Raising a lower bound one operator at a time: 8 electrons in 6 orbitals of NF at 2.40 Å

NF, with its nuclei 2.40 Å apart along z. We keep 8 electrons in 6 localized RHF/cc-pVTZ orbitals, and freeze the other 8. Filled in the mean field: 1 = px(N), 2 = px(F), 3 = py(F), 4 = σ(N–F). Empty: 5 = σ*(N–F), 6 = py(N).

Let a_p and b_p remove an up and a down electron from orbital p, and E_pq = a_p†a_q + b_p†b_q. Then H = Σ h_pq E_pq + ½ Σ (pq|rs) (E_pq E_rs − δ_qr E_ps) is defined by these rounded integrals, with h_pq = h_qp and (pq|rs) = (qp|rs) = (rs|pq). Any others are set to zero. That can drop small repulsion integrals, apart from their mean field, which we add to h. With that and the rounding, this H is only a model of the active space. Energies are in millihartree.
h11 = −2841, h22 = −4663, h33 = −4655, h44 = −4155, h55 = −3436, h66 = −2848, h12 = 6, h36 = 85, h45 = 775
(11|11) = 727, (11|22) = 213, (11|33) = 213, (11|44) = 328, (11|55) = 546, (11|66) = 655, (22|22) = 892, (22|33) = 802, (22|44) = 626, (22|55) = 396, (22|66) = 214, (33|33) = 887, (33|44) = 625, (33|55) = 396, (33|66) = 215, (44|44) = 591, (44|55) = 461, (44|66) = 329, (55|55) = 570, (55|66) = 546, (66|66) = 727
(14|14) = 9, (15|15) = 28, (16|16) = 37, (23|23) = 44, (24|24) = 31, (25|25) = 13, (34|34) = 31, (35|35) = 13, (36|36) = 2, (45|45) = 208, (46|46) = 9, (56|56) = 28
(11|12) = −3, (11|36) = 15, (11|45) = 177, (22|12) = −4, (22|36) = −28, (22|45) = −252, (33|12) = −3, (33|36) = −32, (33|45) = −251, (44|12) = −2, (44|36) = −15, (44|45) = −146, (55|12) = −2, (55|36) = 3, (55|45) = 66, (66|12) = −2, (66|36) = 17, (66|45) = 176
(14|15) = 15, (23|26) = −2, (24|25) = −20, (34|35) = −20, (34|56) = 2, (36|45) = 18, (46|56) = 15

E₀ is the lowest energy of this finite-basis H for 8 electrons with total spin 0. ⟨H⟩ is linear in the moments γ_pq = ⟨E_pq⟩ and Γ(pq|rs) = ⟨E_pq E_rs⟩ − δ_qr γ_ps, the spin-free one- and two-electron reduced density matrices (RDMs). As H is real, we can take the state to be real, with γ_pq = γ_qp and Γ(pq|rs) = Γ(rs|pq) = Γ(qp|sr). Minimizing ⟨H⟩ over all values of the moments that meet a chosen set of necessary conditions is a semidefinite program, and gives a lower bound (the variational 2-RDM method, or bootstrap).

Our operators are the excitations E_pq, the triplet excitations M_pq = √6 b_p†a_q, the singlet pairs S_pq = b_q a_p + b_p a_q, the triplet pairs T_pq = √6 a_q a_p, the hole pairs S† and T†, and c_p = √2 a_p and c†. The square roots only clear fractions. Averaging a state over all directions of its spin leaves γ and Γ unchanged, so we always do so, for trial states too. Then γ and Γ determine the averages of our operators' products. Normal ordering gives
⟨M_pq†M_rs⟩ = 3δ_pr γ_qs − Γ(qp|rs) − 2Γ(qs|rp)
⟨S_pq†S_rs⟩ = Γ(pr|qs) + Γ(ps|qr)
⟨T_pq†T_rs⟩ = Γ(pr|qs) − Γ(ps|qr)
For holes, add 2δ_pq w_rs + 2δ_rs w_pq − δ_ps w_rq − δ_rq w_ps to each Γ(pq|rs), where w = δ − γ.

The N-representability conditions that we impose are:
- Sum rules, two for the number of electrons and one for the total spin: Σ γ_pp = 8, Σ_r Γ(pq|rr) = 7γ_pq and Σ_r Γ(pr|rq) = −2γ_pq.
- Box bounds: 0 ≤ γ_pp ≤ 2, 0 ≤ Γ(pp|qq) ≤ 4, and any other γ is within ±1 and Γ within ±2.
- ⟨A†A⟩ ≥ 0 for each single operator A above.
- The square O†O has ⟨O†O⟩ ≥ 0 for every real combination O of the operators in a chosen basis, so that their moment matrix ⟨A†B⟩ is positive semidefinite. It has a block for each type of operator, and the constant 1 counts as type E. Complete blocks give the P (S, T), Q (S†, T†) and G (E, M) conditions.

This H is small enough to diagonalize, so we do that first. To make a trial state, we take the main kets of the exact lowest state, and optimize and round their amplitudes. This trial state, which we don't normalize, gives an upper bound. In its kets, pq creates the singlet pair a_p†b_q† + a_q†b_p†, and pp creates a_p†b_p†.
ψ = 100|22 33 44 66⟩ − 97|11 22 33 44⟩ − 53|22 33 55 66⟩ + 50|11 22 33 55⟩ + 25|22 33 45 66⟩ − 24|11 22 33 45⟩ + 7|12 33 44 66⟩ − 6|11 22 36 44⟩ + 5|11 22 36 45⟩ − 3|11 22 36 55⟩ − 2|12 33 45 66⟩
Its energy is U ≈ −18682.420, and its correlation energy, counted from its first ket, is 147. The orbitals hold 0.97, 2.00, 1.99, 1.52, 0.48 and 1.04 electrons. By the gap we mean U minus the lower bound, and by a gain or loss a rise or fall of the lower bound. We also solve with complete blocks beforehand, and use that bound and E₀ to judge our progress and decide when to stop.

We start from the 53 operators that come nearest to annihilating ψ, and add 21 by a quick search that, after each solve, takes the candidate with the highest estimated gain per operator. That gives this basis:
Block E: E11, E21, E22, E23, E24, E25, E26, E31, E32, E33, E34, E35, E36, E44, E45, E54, E55, E63, E66
Block M: M11, M21, M22, M23, M24, M25, M26, M31, M32, M33, M34, M35, M36, M42, M43, M45, M54, M66
Block S: S11, S16, S44, S45, S55, S66
Block S†: all but S11†, S14†, S15†, S46† and S56†
Block T: T16, T45
Block T†: all but T14†, T15†, T46† and T56†
Block c†: c2†, c3†
The bound is then −18692.51.

At each step we look for single operators or small groups that would rule out the current minimizer, and shortlist them, mainly by cheap estimates that use ψ. We try each candidate by solving again, and keep the one that raises the bound most per operator. Those that we show or work through are picked afterwards: the winner, and a sample that favours large gains and violations. Choices are made before rounding, and ties or very near ties are broken arbitrarily. Gains, losses and computed bounds follow from the rounded gaps, so a very small gain or loss shows as zero. Moments, matrix entries, weights and other diagnostics are each rounded from unrounded values, so they can disagree in the last digits, or show as zero when small. Numbers are computed in floating point unless they are called proved. Proved bounds are rounded outwards, and the windows between them come from the printed numbers, as do percentages. By the minimizer we mean the optimal moments, taken near their analytic centre if they aren't unique.

The dual solution is a certificate: it writes ⟨H⟩ as the bound plus nonnegative terms, such as weighted squares. A term's slack is its value in ψ, so the slacks add up to the gap and show where the bound, or ψ, falls short. In a tight certificate, an operator's square can therefore have a large weight only if the operator nearly annihilates ψ. A certificate's split into squares isn't unique, so squares that we quote in different places can come from different splits. In tables, O combines the new operators, and perhaps some already in the basis, so that its square has a negative average at the minimizer.

Step 1. The gap is 10.09. We try 29 candidates, and show 6.
Slack in each block or other part of the certificate, leaving out any that rounds to zero: single operators 1.1, E 6.6, M 0.2, S 1.1, S† 0.9, T† 0.2.
add | O | ⟨O†O⟩ | in ψ | gain
E12 | E66 − 0.9 E22 + 0.7 E11 − 0.5 E12 | −0.39 | 0.29 | 4.05
M16, M61 | M26 − 0.7 M61 + 0.6 M16 | −2.0 | 0.07 | 0.85
S11† | S66† + 0.9 S12† + 0.7 S11† | −1.8 | 0.19 | 0.69
T26 | T16 − 0.4 T26 | −0.12 | 0.43 | 0.06
T14† | T24† + 0.4 T14† | −0.19 | 0.13 | 0.00
T15† | T25† − 0.7 T24† + 0.4 T15† | −0.28 | 0.29 | 0.00
We keep E12, which moves an electron from px(F) to px(N).

Step 2. The gap is 6.04. We try 29 candidates, and show 11.
Terms with most slack, taking at most one from each block: the square of E11 + 0.91 E36 + 0.9 E66 − 0.63 E22 + … with weight 10 has 2.2; the square of M55 with weight 1.9 has 0.5; the square of S11 + 0.96 S66 + 0.79 S45 + 0.74 S55 + … with weight 10 has 0.5.
(a) The minimizer has Γ(33|66) = 2.492 (2.07 in ψ), Γ(36|44) = 0.37 (0.07 in ψ; coefficient −30 in ⟨H⟩, counting every term with this moment), γ44 = 1.58, γ66 = 1.300, Γ(34|46) = −0.042, Γ(36|63) = −1.13 and Γ(44|44) = 1.46. For O = M36 + 0.6 M44,
⟨O†O⟩ = [3γ66 − 2Γ(33|66) − Γ(36|63)] + 0.36[3γ44 − 3Γ(44|44)] − 1.2[2Γ(34|46) + Γ(36|44)] = 0.046 + 0.130 − 0.343 = −0.167, against 0.10 in ψ.
Adding M44 gains 0.66.
(b) The minimizer has Γ(55|55) = 0.52 (0.39 in ψ), Γ(36|55) = −0.24 (−0.04 in ψ; coefficient 6 in ⟨H⟩), γ55 = 0.52 and Γ(35|56) = −0.04. For O = M55 − 0.9 M36,
⟨O†O⟩ = [3γ55 − 3Γ(55|55)] + 0.81[3γ66 − 2Γ(33|66) − Γ(36|63)] + 1.8[2Γ(35|56) + Γ(36|55)] = 0.00 + 0.04 − 0.58 = −0.54, against 0.28 in ψ.
Adding M55 gains 0.66.
Gains from other candidates: E41 → 0.01; E56 and E65 → 0.35; M12 → 0.06; M53, M56 and M65 → 0.13; M56 and M65 → 0.11; S11† → 0.42; T14† → 0.00; T15† → 0.09; T56† → 0.00.
We keep M44, which flips the spin in σ(N–F). To see why M44 and M45 go together, note that M44|22 33 45 66⟩ = M45|22 33 55 66⟩. These kets have amplitudes 25 and −53 in ψ, so they cancel in M44 + 0.47 M45. Its square averages to 0.0074 in ψ, against 0.28 for M44 alone. The new certificate has M44 in the square of M22 + 0.96 M11 + 0.96 M44 + 0.53 M45 + …, with weight 2.8.

Step 3. The gap is 5.38. We try 29 candidates, and show 9.
The minimizer has Γ(56|56) = −0.51 (0.00 in ψ; coefficient 28 in ⟨H⟩) and Γ(55|66) = 0.95 (0.51 in ψ). For A = M65, B = M35 and C = M56,
⟨A†A⟩ = 3γ55 − 2Γ(55|66) − Γ(56|65) = 0.23
⟨A†B⟩ = −Γ(35|56) − 2Γ(36|55) = 0.38, ⟨B†B⟩ = 3γ55 − 2Γ(33|55) − Γ(35|53) = 0.16
⟨A†C⟩ = −3Γ(56|56) = 1.54, ⟨B†C⟩ = −3Γ(35|65) = −0.84, ⟨C†C⟩ = 3γ66 − 2Γ(55|66) − Γ(56|65) = 2.52
So O = A − 0.8B − 0.6C has ⟨O†O⟩ = −2.0, against 1.4 in ψ.
Adding M56 and M65 gains 0.61, and separately they gain 0.01 and 0.28.
Other candidates:
add | O | ⟨O†O⟩ | in ψ | gain
E51 | E25 − 0.3 E51 | −0.054 | 0.067 | 0.01
E56, E65 | E65 + 0.7 E34 + 0.5 E56 | −0.49 | 0.39 | 0.65
E65 | E34 + 0.9 E65 | −0.22 | 0.14 | 0.39
M51 | M25 + 0.3 M51 | −0.16 | 0.20 | 0.01
S12 | S55 − 0.5 S11 − 0.5 S12 + 0.3 S44 | −0.093 | 0.88 | 0.01
S11† | S12† + S66† + 0.7 S11† | −0.91 | 0.20 | 0.32
S56† | S34† + 0.4 S56† | −0.11 | 0.10 | 0.23
T46† | T46† + 0.9 T35† | −0.64 | 0.54 | 0.82
We keep T46†, which puts a triplet pair into σ(N–F) and py(N). The new certificate has T46† in the square of T34† + 0.74 T35† + 0.52 T46†, with weight 3.1, and its cross terms with T46† supply 2.4 of the coefficient 4 of Γ(34|56) in ⟨H⟩.

Step 4. The gap is 4.56. We try 31 candidates, and show 9.
Slack by part: E 2.83, M 0.28, S 0.59, S† 0.38, T† 0.48.
The minimizer has Γ(15|25) = 0.29 (0.00 in ψ; coefficient 0 in ⟨H⟩), γ11 = 0.76, γ55 = 0.54, Γ(11|55) = 0.58, Γ(15|51) = −0.31, Γ(22|55) = 1.02 and Γ(25|52) = −0.52. For O = M25 + 0.5 M51,
⟨O†O⟩ = [3γ55 − 2Γ(22|55) − Γ(25|52)] + 0.25[3γ11 − 2Γ(11|55) − Γ(15|51)] − 3Γ(15|25) = 0.10 + 0.36 − 0.87 = −0.41, against 0.56 in ψ.
Adding M51 gains 0.00. The new minimizer satisfies this square mainly by moving Γ(15|25) from 0.29 to 0.12.
Other candidates:
add | O | ⟨O†O⟩ | in ψ | gain
E46 | E35 + 0.9 E34 + 0.5 E46 | −0.077 | 0.064 | 0.04
M15 | M24 + 0.8 M25 + 0.6 M15 | −0.12 | 0.21 | 0.04
M56, M65 | M35 − 0.7 M65 + 0.5 M56 | −0.70 | 0.85 | 0.14
M64, M65 | M35 − 0.4 M64 − 0.4 M65 | −0.21 | 0.42 | 0.30
S11† | S66† + 0.9 S12† + 0.8 S11† | −0.92 | 0.089 | 0.31
S14† | S25† − 0.5 S14† | −0.061 | 0.046 | 0.16
S46† | S34† − 0.3 S46† | −0.049 | 0.011 | 0.44
T56† | T35† + 0.3 T46† − 0.3 T56† | −0.10 | 0.20 | 0.52
We keep T56†, which puts a triplet pair into σ*(N–F) and py(N).

Step 5. The gap is 4.04. We try 30 candidates, and show 12.
Terms with most slack: the square of E21 − 0.76 E45 − 0.58 E66 − 0.41 E11 + … with weight 11 has 1.6; the square of T34† − 0.82 T35† − 0.1 T46† + 0.06 T56† with weight 44 has 0.6.
(a) The minimizer has γ66 = 1.24 (1.04 in ψ) and Γ(16|26) = −0.09 (0.04 in ψ; coefficient 0 in ⟨H⟩). For A = S66†, B = S12† and C = S11†,
⟨A†A⟩ = 4 − 4γ66 + 2Γ(66|66) = 1.27
⟨A†B⟩ = 2Γ(16|26) = −0.18, ⟨B†B⟩ = 2 − γ11 − γ22 + Γ(11|22) + Γ(12|21) = 0.16
⟨A†C⟩ = 2Γ(16|16) = −1.76, ⟨B†C⟩ = −2γ12 + 2Γ(11|12) = −0.38, ⟨C†C⟩ = 4 − 4γ11 + 2Γ(11|11) = 2.14
So O = A + 0.9B + 0.8C has ⟨O†O⟩ = −0.92, against 0.089 in ψ.
Adding S11† gains 0.32.
(b) The minimizer has γ12 = 0.20 (0.04 in ψ; coefficient 12 in ⟨H⟩) and γ45 = 0.06 (0.16 in ψ; coefficient 1550 in ⟨H⟩). For A = T24†, B = T25† and C = T14†,
⟨A†A⟩ = 6 − 3γ22 − 3γ44 + Γ(22|44) − Γ(24|42) = 0.04
⟨A†B⟩ = −3γ45 + Γ(22|45) − Γ(24|52) = 0.08, ⟨B†B⟩ = 6 − 3γ22 − 3γ55 + Γ(22|55) − Γ(25|52) = 0.18
⟨A†C⟩ = −3γ12 + Γ(12|44) − Γ(14|42) = −0.08, ⟨B†C⟩ = Γ(12|45) − Γ(15|42) = 0.28, ⟨C†C⟩ = 6 − 3γ11 − 3γ44 + Γ(11|44) − Γ(14|41) = 0.49
So O = A − 0.9B + 0.6C has ⟨O†O⟩ = −0.18, against 0.22 in ψ.
Adding T14† gains 0.29.
(c) The minimizer has Γ(36|44) = 0.17 (0.07 in ψ; coefficient −30 in ⟨H⟩) and γ44 = 1.56 (1.52 in ψ). For A = S34† and B = S46†,
⟨A†A⟩ = 2 − γ33 − γ44 + Γ(33|44) + Γ(34|43) = 0.006
⟨A†B⟩ = −γ36 + Γ(34|46) + Γ(36|44) = 0.15, ⟨B†B⟩ = 2 − γ44 − γ66 + Γ(44|66) + Γ(46|64) = 0.37
So O = A − 0.4B has ⟨O†O⟩ = −0.055, against 0.023 in ψ.
Adding S46† gains 0.47.
Gains from other candidates: E14, E15 and E51 → 0.03; E41 → 0.01; E46 → 0.03; E51 → 0.01; E65 → 0.02; M12 → 0.09; M14, M15 and M51 → 0.09; M15 → 0.05; M51 → 0.01.
We keep S46†, which puts a singlet pair into σ(N–F) and py(N).

Step 6. The gap is 3.57. We try 30 candidates, and show 10.
The minimizer has γ11 = 0.769 (0.97 in ψ), Γ(12|21) = −0.615 (−0.96 in ψ; coefficient 0 in ⟨H⟩), γ12 = 0.19, γ22 = 1.92, Γ(11|11) = 0.63, Γ(11|12) = 0.012, Γ(11|22) = 1.455 and Γ(12|12) = −0.104. For O = M21 + 0.2 M11 − 0.1 M12,
⟨O†O⟩ = [3γ11 − 2Γ(11|22) − Γ(12|21)] + 0.04[3γ11 − 3Γ(11|11)] + 0.01[3γ22 − 2Γ(11|22) − Γ(12|21)] − 1.2Γ(11|12) + 0.6Γ(12|12) − 0.04[3γ12 − 3Γ(11|12)] = 0.012 + 0.017 + 0.035 − 0.014 − 0.062 − 0.021 = −0.033, against 0.026 in ψ.
Adding M12 gains 0.08.
Other candidates:
add | O | ⟨O†O⟩ | in ψ | gain
E46 | E34 + E35 + 0.4 E46 | −0.055 | 0.041 | 0.05
E51 | E25 − 0.5 E51 | −0.11 | 0.19 | 0.00
M15, M51 | M25 + 0.6 M15 + 0.6 M51 | −0.87 | 1.1 | 0.04
M16 | M31 + 0.8 M26 + 0.1 M16 | −0.037 | 0.052 | 0.00
M41 | M24 − 0.8 M41 + 0.7 M25 | −0.26 | 0.45 | 0.00
S12 | S55 − 0.5 S12 − 0.4 S11 + 0.3 S44 | −0.10 | 0.70 | 0.00
S11† | S12† + S66† + 0.8 S11† | −0.87 | 0.094 | 0.28
S56† | S34† + 0.4 S56† − 0.3 S46† | −0.10 | 0.12 | 0.55
T14† | T24† − 0.8 T25† + 0.4 T14† | −0.12 | 0.093 | 0.29
We keep S56†, which puts a singlet pair into σ*(N–F) and py(N). Note that S34†|11 22 36 45⟩ = S56†|11 22 33 44⟩. These kets have amplitudes 5 and −97 in ψ, so they cancel in S34† + 0.052 S56†. Its square averages to 0.0013 in ψ, against 0.0025 for S34† alone. The new certificate has S56† in the square of S34† − 0.34 S35† − 0.06 S46† + 0.04 S56†, with weight 75, and its cross terms with S56† supply 6.7 of the coefficient 36 of Γ(36|45) in ⟨H⟩.

Step 7. The gap is 3.02. We try 30 candidates, and show 10.
(a) The minimizer has γ66 = 1.31 (1.04 in ψ) and Γ(16|26) = −0.11 (0.04 in ψ; coefficient 0 in ⟨H⟩). For A = S66†, B = S12† and C = S11†,
⟨A†A⟩ = 4 − 4γ66 + 2Γ(66|66) = 1.10
⟨A†B⟩ = 2Γ(16|26) = −0.22, ⟨B†B⟩ = 2 − γ11 − γ22 + Γ(11|22) + Γ(12|21) = 0.17
⟨A†C⟩ = 2Γ(16|16) = −1.71, ⟨B†C⟩ = −2γ12 + 2Γ(11|12) = −0.40, ⟨C†C⟩ = 4 − 4γ11 + 2Γ(11|11) = 2.37
So O = A + 0.9B + 0.8C has ⟨O†O⟩ = −1.0, against 0.09 in ψ.
Adding S11† gains 0.38.
(b) The minimizer has γ11 = 0.718 (0.97 in ψ), Γ(12|21) = −0.548 (−0.96 in ψ; coefficient 0 in ⟨H⟩), γ12 = 0.21, γ22 = 1.91, Γ(11|11) = 0.62, Γ(11|12) = 0.006, Γ(11|22) = 1.349 and Γ(12|12) = −0.112. For O = M21 + 0.3 M11 − 0.1 M12,
⟨O†O⟩ = [3γ11 − 2Γ(11|22) − Γ(12|21)] + 0.09[3γ11 − 3Γ(11|11)] + 0.01[3γ22 − 2Γ(11|22) − Γ(12|21)] − 1.8Γ(11|12) + 0.6Γ(12|12) − 0.06[3γ12 − 3Γ(11|12)] = 0.004 + 0.026 + 0.036 − 0.011 − 0.067 − 0.037 = −0.049, against 0.024 in ψ.
Adding M12 gains 0.08.
(c) The minimizer has Γ(15|25) = 0.34 (0.00 in ψ; coefficient 0 in ⟨H⟩), γ55 = 0.54, Γ(11|55) = 0.34, Γ(15|51) = −0.19, Γ(22|55) = 1.01 and Γ(25|52) = −0.51. For O = M25 + 0.5 M51,
⟨O†O⟩ = [3γ55 − 2Γ(22|55) − Γ(25|52)] + 0.25[3γ11 − 2Γ(11|55) − Γ(15|51)] − 3Γ(15|25) = 0.11 + 0.42 − 1.02 = −0.49, against 0.56 in ψ.
Adding M51 gains 0.00. The new minimizer satisfies this square mainly by moving Γ(15|25) from 0.34 to 0.13.
Gains from other candidates: E15 and E51 → 0.01; E41 → 0.00; M14, M15 and M51 → 0.04; M16 and M61 → 0.00; M41 → 0.00; S36 → 0.01; T14† → 0.37.
We keep S11†, which puts a singlet pair into px(N). Note that S66†|11 22 33 44⟩ = S11†|22 33 44 66⟩. These kets have amplitudes −97 and 100 in ψ, so they cancel in S66† + 0.97 S11†. Its square averages to less than 0.001 in ψ, against 1.9 for S66† alone. The new certificate has S11† in the square of S66† + 0.87 S11† + 0.73 S45† + 0.42 S55† + …, with weight 1.9, and its cross terms with S11† supply 6.6 of the coefficient 37 of Γ(16|16) in ⟨H⟩.

Step 8. The gap is 2.641. We try 24 candidates, and show 12.
(a) The minimizer has Γ(56|56) = −0.58 (0.00 in ψ; coefficient 28 in ⟨H⟩). For A = S55, B = S66, C = S12 and D = S44,
⟨A†A⟩ = 2Γ(55|55) = 0.941
⟨A†B⟩ = 2Γ(56|56) = −1.155, ⟨B†B⟩ = 2Γ(66|66) = 2.30
⟨A†C⟩ = 2Γ(15|25) = 0.28, ⟨B†C⟩ = 2Γ(16|26) = 0.20, ⟨C†C⟩ = Γ(11|22) + Γ(12|21) = 0.88
⟨A†D⟩ = 2Γ(45|45) = −1.28, ⟨B†D⟩ = 2Γ(46|46) = 0.64, ⟨C†D⟩ = 2Γ(14|24) = −0.10, ⟨D†D⟩ = 2Γ(44|44) = 2.79
So O = A + 0.4B − 0.3C + 0.3D has ⟨O†O⟩ = −0.10, against 0.55 in ψ.
Adding S12 gains 0.080.
(b) The minimizer has γ45 = 0.10 (0.16 in ψ; coefficient 1550 in ⟨H⟩) and γ12 = 0.17 (0.04 in ψ; coefficient 12 in ⟨H⟩). For A = T24†, B = T25† and C = T14†,
⟨A†A⟩ = 6 − 3γ22 − 3γ44 + Γ(22|44) − Γ(24|42) = 0.02
⟨A†B⟩ = −3γ45 + Γ(22|45) − Γ(24|52) = 0.052, ⟨B†B⟩ = 6 − 3γ22 − 3γ55 + Γ(22|55) − Γ(25|52) = 0.11
⟨A†C⟩ = −3γ12 + Γ(12|44) − Γ(14|42) = −0.10, ⟨B†C⟩ = Γ(12|45) − Γ(15|42) = 0.26, ⟨C†C⟩ = 6 − 3γ11 − 3γ44 + Γ(11|44) − Γ(14|41) = 0.74
So O = A − 0.9B + 0.4C has ⟨O†O⟩ = −0.13, against 0.090 in ψ.
Adding T14† gains 0.267.
Gains from other candidates: E46, E56 and E65 → 0.085; E51 → 0.002; E56 → 0.003; E56, E64 and E65 → 0.065; M46, M56 and M65 → 0.086; M56 → 0.005; M56 and M65 → 0.077; S36 → 0.069; S14† → 0.134; T15† → 0.168.
We keep T14†, which puts a triplet pair into px(N) and σ(N–F). The new certificate has T14† in the square of T24† − 0.46 T25† + 0.008 T14†, with weight 153.

Step 9. The gap is 2.374. We try 22 candidates, and show 10.
Slack by part: E 1.07, M 0.16, S 0.35, S† 0.52, T† 0.27.
Terms with most slack: the square of E21 + 0.49 E11 + 0.41 E66 + 0.4 E36 + … with weight 11 has 1.0; the square of S11 + 0.99 S66 + 0.82 S55 + 0.8 S45 + … with weight 7.7 has 0.35; the square of S33† + 0.79 S22† − 0.15 S36† − 0.11 S45† + … with weight 34 has 0.27.
(a) The minimizer has Γ(12|45) = 0.19 (0.04 in ψ; coefficient 0 in ⟨H⟩) and γ55 = 0.54 (0.48 in ψ). For A = S25† and B = S14†,
⟨A†A⟩ = 2 − γ22 − γ55 + Γ(22|55) + Γ(25|52) = 0.039
⟨A†B⟩ = Γ(12|45) + Γ(15|42) = 0.188, ⟨B†B⟩ = 2 − γ11 − γ44 + Γ(11|44) + Γ(14|41) = 0.41
So O = A − 0.4B has ⟨O†O⟩ = −0.046, against 0.028 in ψ.
Adding S14† gains 0.391.
(b) The minimizer has Γ(15|15) = 0.43 (0.00 in ψ; coefficient 28 in ⟨H⟩) and Γ(12|45) = 0.19 (0.04 in ψ; coefficient 0 in ⟨H⟩). For A = M15, B = M24 and C = M51,
⟨A†A⟩ = 3γ55 − 2Γ(11|55) − Γ(15|51) = 0.86
⟨A†B⟩ = −2Γ(12|45) − Γ(15|42) = −0.38, ⟨B†B⟩ = 3γ44 − 2Γ(22|44) − Γ(24|42) = 0.16
⟨A†C⟩ = −3Γ(15|15) = −1.28, ⟨B†C⟩ = −2Γ(14|25) − Γ(15|24) = 0.04, ⟨C†C⟩ = 3γ11 − 2Γ(11|55) − Γ(15|51) = 1.76
So O = A + 0.9B + 0.6C has ⟨O†O⟩ = −0.55, against 1.5 in ψ.
Adding M15 and M51 gains 0.093, and separately they gain 0.008 and 0.001.
Gains from other candidates: E14 → 0.085; E14, E41 and E51 → 0.114; M15, M41 and M51 → 0.094; M46 → 0.003; M51 → 0.001; M56 → 0.001; S12 → 0.082; T15† → 0.313.
We keep S14†, which puts a singlet pair into px(N) and σ(N–F).

Step 10. The gap is 1.983. We try 20 candidates, and show 9.
add | O | ⟨O†O⟩ | in ψ | gain
M16 | M31 + 0.8 M26 + 0.2 M16 | −0.040 | 0.12 | 0.005
M46 | M35 + 0.9 M34 − 0.3 M46 | −0.051 | 0.069 | 0.005
M56 | M35 + 0.15 M56 | −0.015 | 0.061 | 0.003
M56, M65 | M35 − 0.9 M65 + 0.6 M56 | −0.60 | 1.3 | 0.047
M61 | M31 + 0.6 M26 + 0.2 M61 | −0.031 | 0.11 | 0.005
S12 | S55 + 0.8 S66 + 0.6 S11 − 0.4 S12 + 0.4 S44 | −0.10 | 0.28 | 0.033
S36 | S55 + S66 + 0.9 S11 + 0.7 S45 + 0.3 S44 − 0.2 S36 | −0.054 | 0.11 | 0.088
S15† | S25† − 0.2 S14† + 0.2 S15† | −0.022 | 0.025 | 0.059
T15† | T25† − 0.3 T14† + 0.2 T15† | −0.083 | 0.11 | 0.275
We keep T15†, which puts a triplet pair into px(N) and σ*(N–F). Note that T25†|12 33 44 66⟩ = −T15†|22 33 44 66⟩. These kets have amplitudes 7 and 100 in ψ, so they cancel in T25† + 0.07 T15†. Its square averages to 0.0031 in ψ, against 0.012 for T25† alone. The new certificate has T15† in the square of T25† − 0.18 T14† + 0.14 T15† − 0.04 T24†, with weight 7.5.

With 10 operators added, the bound is −18684.128 and the gap is 1.708. We stop here, because little is left to gain in this way.

Gains from completing one block: E → 0.139; M → 0.143; S → 0.106; S† → 0.041; T → 0.000.
Completing every block, which gives all of P, Q and G, would leave a gap of 1.305. Adding the T1 and T2 conditions as well, ⟨O†O + OO†⟩ ≥ 0 for every cubic O, would leave 0.515.

To see which of the first 9 choices still matter, we take each out of the final basis in turn:
operators | gain when added | loss if removed now
E12 | 4.05 | 0.907
M44 | 0.66 | 0.533
T46† | 0.82 | 1.41
T56† | 0.52 | 1.025
S46† | 0.47 | 0.925
S56† | 0.55 | 0.631
S11† | 0.38 | 0.306
T14† | 0.267 | 0.753
S14† | 0.391 | 0.353

A cheaper search takes the candidate with the highest score per operator at each step, without trying the others. Let −v be the lowest eigenvalue that the candidate's block would have at the minimizer, and s the average in ψ of that eigenvector's square. To offset the factors √6, we divide the violations in blocks M, T and T† by 3 before comparing them. From the same start, each score picks up to 10 operators, and stops sooner if it finds no candidate that fits. These are its picks, and the gap after each:
By the violation v: S11† → 9.40; S56† → 9.18; E56 and E65 → 8.77; S15† → 8.77; M55 → 7.73; S12 → 6.26; S46† → 5.80; E12 → 3.92; E51 → 3.84.
By the relative violation v/(v + s): M55 → 9.25; S11† → 8.56; E15 → 8.52; T14† → 7.86; S14† → 6.84; S46† → 6.60; S15† → 6.06; T15† → 3.58; T46† → 2.934; S56† → 2.716.
By their product v²/(v + s): S11† → 9.40; M55 → 8.56; E56 and E65 → 8.10; S12 → 6.54; E12 → 4.40; S46† → 4.19; S56† → 3.94; T46† → 3.45; M51 → 3.35.
The search above left 1.708 after 10 operators.

The sum-of-squares certificate for the conditions that we chose, rounded to rational numbers and verified in exact arithmetic, proves E₀ ≥ −18684.128. These are some of its main squares:
weight | operator | slack
171 | T34† − 0.47 T35† + 0.03 T46† + … | 0.01
100 | E11 + E66 + 0.99 E45 − 0.59 E22 + … | 0.04
87 | S44† − 0.97 S45† + 0.28 S55† + … | 0.01
7.6 | S11 + 0.99 S66 + 0.83 S55 + 0.82 S45 + … | 0.35
3.8 | S45† + 0.49 S66† + 0.47 S11† + 0.22 S36† + … | 0.07
1.1 | S66† + 0.79 S11† − 0.41 S36† + 0.17 S55† + … | 0.16
Since T34† puts an electron into the nearly full py(F), it nearly annihilates ψ, and its square averages to only 0.0074 there.

With the trial state, we have proved −18684.128 ≤ E₀ ≤ −18682.419, a window of 1.709, or 1.2% of ψ's correlation energy. Our earlier diagonalization gave E₀ ≈ −18682.907, so the lower bound is off by 1.221 and the upper by 0.488.